Two-sided Dirac bounds for a muon bound to a uniformly charged Ca nucleus

In the continuum in three dimensions (ħ = c = 1, unit mass), the radial Dirac equations are G′ + κG/r = (1 + E − V)F and F′ − κF/r = (1 − E + V)G, with V = −0.146(3 − r²/5.29)/4.6 for r < 2.3 and −0.146/r beyond. This models a fixed nucleus with Z = 20, with rounded parameters and no other forces, and mc² is taken as 105.7 MeV. Bound the lowest level above −1 for κ = −3 (3d5/2), κ = 2 (3d3/2) and κ = −4 (4f7/2). Errors are relative to the binding energy 1 − E.

Bounds are rounded outwards (lower ones down, upper ones up), and one tabulated value of L is rounded up to stay above its bound. Errors come from the printed numbers; those marked "under" are worst cases, rounded up.

Eliminating F shows that Q = ∫[(G′ + κG/r)²/(1 + E − V) + (1 − E + V)G²] dr vanishes on an eigenfunction. Its denominator is positive for E > −1, as V ≤ 0. Completing the square with any guess y(r) for −F/G gives Q ≥ ∫(1 + y²)(L − E)G² dr, where L = V + (1 − y² + y′ − 2κy/r)/(1 + y²). So E ≥ inf L. Since Q falls as E rises, any G with Q < 0 at a trial energy under 1 puts a level below it (Talman's minimax). Averages are taken in G². From a simple start, and with coefficients from convex optimization, each step adds the term that does best and can be rounded and proved in interval arithmetic, with near ties going to the shorter formula. A few of the others, picked by rank, are compared with it, using unrounded and uncertified optima. The tables give L at a few radii, the lower bound's error, and the time to round and prove it. Errors are measured from the middle of a validated node count's interval.

Take κ = −3 (3d5/2). As V ≥ −0.146/r, E ≥ √(1 − (0.146/3)²) ≥ 0.998815075755 (under 5×10⁻⁶%).
1. With y = 0.0243478 − 0.0000000425804r/(2 + r), y′ + 6y/r = 0.1460868/r − 0.0000000851608(7 + 3r)/(2 + r)² and L ≥ 0.998815075733, tightest at r ≈ 58.
A node count gives 0.9988150757 < E < 0.9988150758.
step | L(20) | L(45) | L(68) | L(100) | error | time
1 | 0.998815076152 | 0.998815075744 | 0.998815075736 | 0.998815075754 | under 6×10⁻⁶% | 0.1 s
G = r³ e^(−0.049r) has ⟨V⟩ ≈ −0.00238466665 and ⟨0.049²/(1.99881512 − V)⟩ ≈ 0.00119978060, whose sum is below −0.00118488, so E ≤ 0.99881512 (0.0037%). G = r^3.01 e^(−0.0489r) has ⟨V⟩ ≈ −0.00237189367 and ⟨(0.01/r − 0.0489)²/(1.99881509 − V)⟩ ≈ 0.00118697434, whose sum is below −0.00118491, so E ≤ 0.99881509 (0.0012%). The Schrödinger equation gives about 0.998815778, rest mass included, which these bounds exclude even without the node count.

Take κ = 2 (3d3/2).
1. With y = −2.387/r + 0.023, y′ − 4y/r = 11.935/r² − 0.092/r and L ≥ 0.998784, tightest at r ≈ 58.
2. Adding r/(4 + r²) removes 99% of the error. That gain would be 98% as large with 1/(2 + r). With y = −1.5/r + 0.02433 − 0.99539r/(4 + r²), y′ − 4y/r = 7.5/r² − 0.09732/r + 0.99539(12 + 5r²)/(4 + r²)² and L ≥ 0.99881333, tightest at r ≈ 77.
3. Adding 1/(2 + r) removes 99% of the error. That gain would be 97% as large with r/√(100 + r²). With y = −2.289/r + 0.0243622 − 0.0967926r/(4 + r²) − 0.114807/(2 + r), y′ − 4y/r = 11.445/r² − 0.0974488/r + 0.0967926(12 + 5r²)/(4 + r²)² + 0.114807(8 + 5r)/(r(2 + r)²) and L ≥ 0.9988136656, tightest at r ≈ 60.
A node count gives 0.9988136682 < E < 0.9988136683.
step | L(20) | L(44) | L(68) | L(99) | L(100) | error | time
1 | 0.999309 | 0.998800 | 0.998788 | 0.998811 | 0.998812 | 2.5% | 0.1 s
2 | 0.99881461 | 0.99881373 | 0.99881336 | 0.99881344 | 0.99881345 | 0.029% | 0.3 s
3 | 0.9988136676 | 0.9988136670 | 0.9988136657 | 0.9988136673 | 0.9988136673 | 0.00022% | 0.6 s
G = r³ e^(−0.049r) has ⟨V⟩ ≈ −0.00238466665 and ⟨(5/r − 0.049)²/(1.99881369 − V)⟩ ≈ 0.00119835522, whose sum is below −0.00118631, so E ≤ 0.99881369 (0.0018%).

Take κ = −4 (4f7/2). As V ≥ −0.146/r, E ≥ √(1 − (0.146/4)²) ≥ 0.9993336529908 (under 2×10⁻⁶%).
1. With y = 0.0182561 − 0.000000018r/(5 + r), y′ + 8y/r = 0.1460488/r − 0.000000018(45 + 8r)/(5 + r)² and L ≥ 0.9993336529832, tightest at r ≈ 120.
A node count gives 0.99933365298 < E < 0.99933365300.
step | L(50) | L(82) | L(120) | L(170) | L(200) | error | time
1 | 0.999333653065 | 0.999333652993 | 0.999333652984 | 0.999333652986 | 0.999333652989 | under 3×10⁻⁶% | 0.1 s
G = r⁴ e^(−0.037r) has ⟨V⟩ ≈ −0.0013505000 and ⟨0.037²/(1.99933377 − V)⟩ ≈ 0.0006842659, whose sum is below −0.00066623, so E ≤ 0.99933377 (0.018%). G = r^3.99 e^(−0.0364r) has ⟨V⟩ ≈ −0.001331929825 and ⟨(0.01/r + 0.0364)²/(1.999333654 − V)⟩ ≈ 0.000665583683, whose sum is below −0.000666346, so E ≤ 0.999333654 (0.00015%).

Without the node counts, the best bounds above put E(2) − E(−3) between −0.0001506 and −0.0001464 MeV, which fixes the sign of this spin–orbit splitting, and E(−4) − E(2) between 0.0549600 and 0.0549628 MeV.